Cutting a C₂₀H₁₄ hydrocarbon with four hexagons into fragments: lower bounds in the Hubbard model

The molecule is C₂₀H₁₄, with the SMILES C=CC1=C2C(=CC=C1)C=C1C=CC=C3C=CC(=C)C2=C31. Its 20 carbons, numbered in that order, have one π orbital each, and the 23 bonds are 1–2–…–8, 9–10–…–18, 19–20, 3–8, 4–19, 5–9, 10–20, 14–20 and 17–19. The Hamiltonian is H = −t Σ hᵢⱼ + U Σ nᵢ↑nᵢ↓, where hᵢⱼ = Σσ (c†ᵢσ cⱼσ + h.c.) hops along a bond. Here t = 1 and U = 4, so energies are in units of t.

We bound E₀, the lowest energy of this finite lattice model with 20 π electrons, using interacting pieces of at most six atoms.

Bounds are rounded outwards (lower ones down, upper ones up, after a tiny safety margin that can shift even round values), unless marked “about”. Gaps and percentages come from the printed numbers.

From above, the best determinant found, which breaks spin symmetry with |n↑ − n↓| up to 0.89, gives −10.572 and a matrix-product state of bond dimension 300 gives E₀ ≤ −12.797, with a hopping energy of −21.8. For a lower bound, put xᵢ = nᵢ − 1 and qᵢ = xᵢ²/2. Since Σxᵢ = 0, the on-site terms equal 4Σqᵢ. If H is cut into pieces, E₀ is at least the sum of their lowest eigenvalues, each taken over all electron numbers N and spins S (Anderson's bound).

Start with the bonds. Each term is shared equally among those of the 23 pieces that contain it. Like pieces share a row.

piece | how many | N, S | energy ≥
−h₁₂ + 4q₁ + 2q₂ | 1 | 2, 0 | −1.0001
−h₂₃ + 2q₂ + (4/3)q₃ | 9 | 2, 0 | −1.3334
−h₃₄ + (4/3)(q₃ + q₄) | 7 | 2, 0 | −1.4416
−h₆₇ + 2(q₆ + q₇) | 5 | 2, 0 | −1.2361
−h₁₇,₁₈ + (4/3)q₁₇ + 4q₁₈ | 1 | 2, 0 | −1.0704

So E₀ ≥ −1.0001 − 9×1.3334 − 7×1.4416 − 5×1.2361 − 1.0704 = −30.3428. The pieces' ground states disagree: ⟨q₁₇⟩ is 0.111 in {17, 18} but 0.171 in {17, 19} (the trial state has 0.124). Moving a little of a term to the piece where it contributes the higher energy raises the sum.

The next table tunes the shares, then adds a free-electron piece that spans the whole graph (its minimum is −Σ|one-electron levels|), and then lets overlapping pieces trade terms Sᵢ·Sⱼ, xᵢxⱼ and longer hops that cancel in the sum. A piece that lies inside a larger one is dropped. A linking piece is a bond that those rings miss, with its neighbours if that makes at most six.

pieces | how many | atoms in each | equal | tuned | free piece | trades | gap/hopping energy | seconds
bonds | 23 | 2 | −30.35 | −30.16 | −22.47 | −22.47 | 44% | 4.5
stars (an atom and its neighbours) | 18 | 3–4 | −17.85 | −15.47 | −15.47 | −15.31 | 12% | 7.4
connected triples | 34 | 3 | −20.10 | −18.26 | −17.65 | −17.59 | 22% | 18
hexagons with linking pieces | 6 | 4–6 | −16.38 | −15.77 | −15.64 | −15.49 | 12% | 14
connected sets of four | 59 | 4 | −19.98 | −15.17 | −15.17 | −14.75 | 9.0% | 100
bonds with all their neighbours | 21 | 4–6 | −17.54 | −14.68 | −14.68 | −14.19 | 6.4% | 89

For the bonds with all their neighbours, the three steps remove 60%, 0% and 10% of the equal shares' gap. The stars end above the hexagons with linking pieces, although the latter have up to six atoms. Without the free piece, the tuned bonds do worse than simply dropping U, which gives about −27.21.

Here is a whole certificate on the stars, with the shares from the column “tuned” rounded. A piece's slack is its mean in the trial state less its bound.

piece | copies | N, S | energy ≥ | slack
−h₁₂ − 0.6h₂₃ + 4(q₁ + q₂) − 0.1q₃ | 1 | 3, 1/2 | −1.080 | 0.037
−0.4h₂₃ − 0.5h₃₄ − 0.6h₃₈ + 4.1q₃ + 0.7q₈ | 1 | tie, 3 to 5 electrons | −0.920 | 0.185
−0.5(h₃₄ + h₄,₁₉) − 0.4h₄₅ + 0.1(q₃ + q₁₉) + 4q₄ | 1 | 4, 1 | −0.883 | 0.215
−0.4(h₃₈ + h₇₈) − 0.1q₃ + 0.3q₇ + 3.1q₈ | 1 | 3, 1/2 | −0.570 | 0.118
−0.6h₄₅ − 0.7h₅₆ − 0.9h₅₉ − 0.1q₄ + 4.1q₅ + 0.5q₆ + 1.4q₉ | 1 | 4, 1 | −1.524 | 0.268
−0.5(h₄,₁₉ + h₁₉,₂₀) − 0.4h₁₇,₁₉ + 0.1q₄ + 3.9q₁₉ + 0.2q₂₀ | 1 | 4, 1 | −0.883 | 0.220
−0.3h₅₆ − 0.4h₆₇ − 0.1q₅ + 2.5q₆ + 0.3q₇ | 1 | 2, 0 or 4, 0 | −0.535 | 0.109
−0.1(h₅₉ + h₉,₁₀) + 1.1q₉ | 1 | tie, 2 to 4 electrons | −0.120 | 0.045
−0.6(h₆₇ + h₇₈) + q₆ + 3.4q₇ + 0.2q₈ | 1 | 3, 1/2 | −0.900 | 0.148
−0.9h₉,₁₀ − 0.7h₁₀,₁₁ − 0.6h₁₀,₂₀ + 1.5q₉ + 4.1q₁₀ + 0.5q₁₁ − 0.1q₂₀ | 1 | 4, 1 | −1.514 | 0.268
−0.3(h₁₀,₁₁ + h₁₁,₁₂) − 0.1q₁₀ + 2.6q₁₁ + 0.3q₁₂ | 1 | 3, 1/2 | −0.394 | 0.098
−0.4h₁₀,₂₀ − 0.5(h₁₄,₂₀ + h₁₉,₂₀) + 0.1q₁₉ + 4q₂₀ | 1 | tie, 3 to 5 electrons | −0.895 | 0.202
−0.7h₁₁,₁₂ − 0.6h₁₂,₁₃ + 0.9q₁₁ + 3.4q₁₂ + 0.5q₁₃ | 1 | 3, 1/2 | −0.999 | 0.152
−0.4h₁₂,₁₃ − 0.3h₁₃,₁₄ + 0.3q₁₂ + 2.8q₁₃ − 0.1q₁₄ | 1 | 2, 0 or 4, 0 | −0.503 | 0.126
−0.7h₁₃,₁₄ − 0.6h₁₄,₁₅ − 0.5h₁₄,₂₀ + 0.7q₁₃ + 4.2q₁₄ + 0.2q₁₅ − 0.1q₂₀ | 1 | 3, 1/2 or 5, 1/2 | −1.202 | 0.234
−0.4h₁₄,₁₅ − 0.5h₁₅,₁₆ − 0.1q₁₄ + 3.1q₁₅ + 0.8q₁₆ | 1 | 3, 1/2 | −0.629 | 0.105
−0.5h₁₅,₁₆ − 0.4h₁₆,₁₇ + 0.7q₁₅ + 3.1q₁₆ − 0.1q₁₇ | 1 | 3, 1/2 | −0.640 | 0.111
−0.6(h₁₆,₁₇ + h₁₇,₁₉) − h₁₇,₁₈ + 0.1q₁₆ + 4.1q₁₇ + 4q₁₈ − 0.1q₁₉ | 1 | 3, 1/2 or 5, 1/2 | −1.367 | 0.119

So E₀ ≥ −1.080 − 0.920 − 0.883 − 0.570 − 1.524 − 0.883 − 0.535 − 0.120 − 0.900 − 1.514 − 0.394 − 0.895 − 0.999 − 0.503 − 1.202 − 0.629 − 0.640 − 1.367 = −15.558. The slacks add up to 2.760, which is this certificate's gap up to rounding, and 10% of that lies in the piece on {4, 5, 6, 9}. The best entry in the table of all the cuts gives −14.19 ≤ E₀ ≤ −12.797.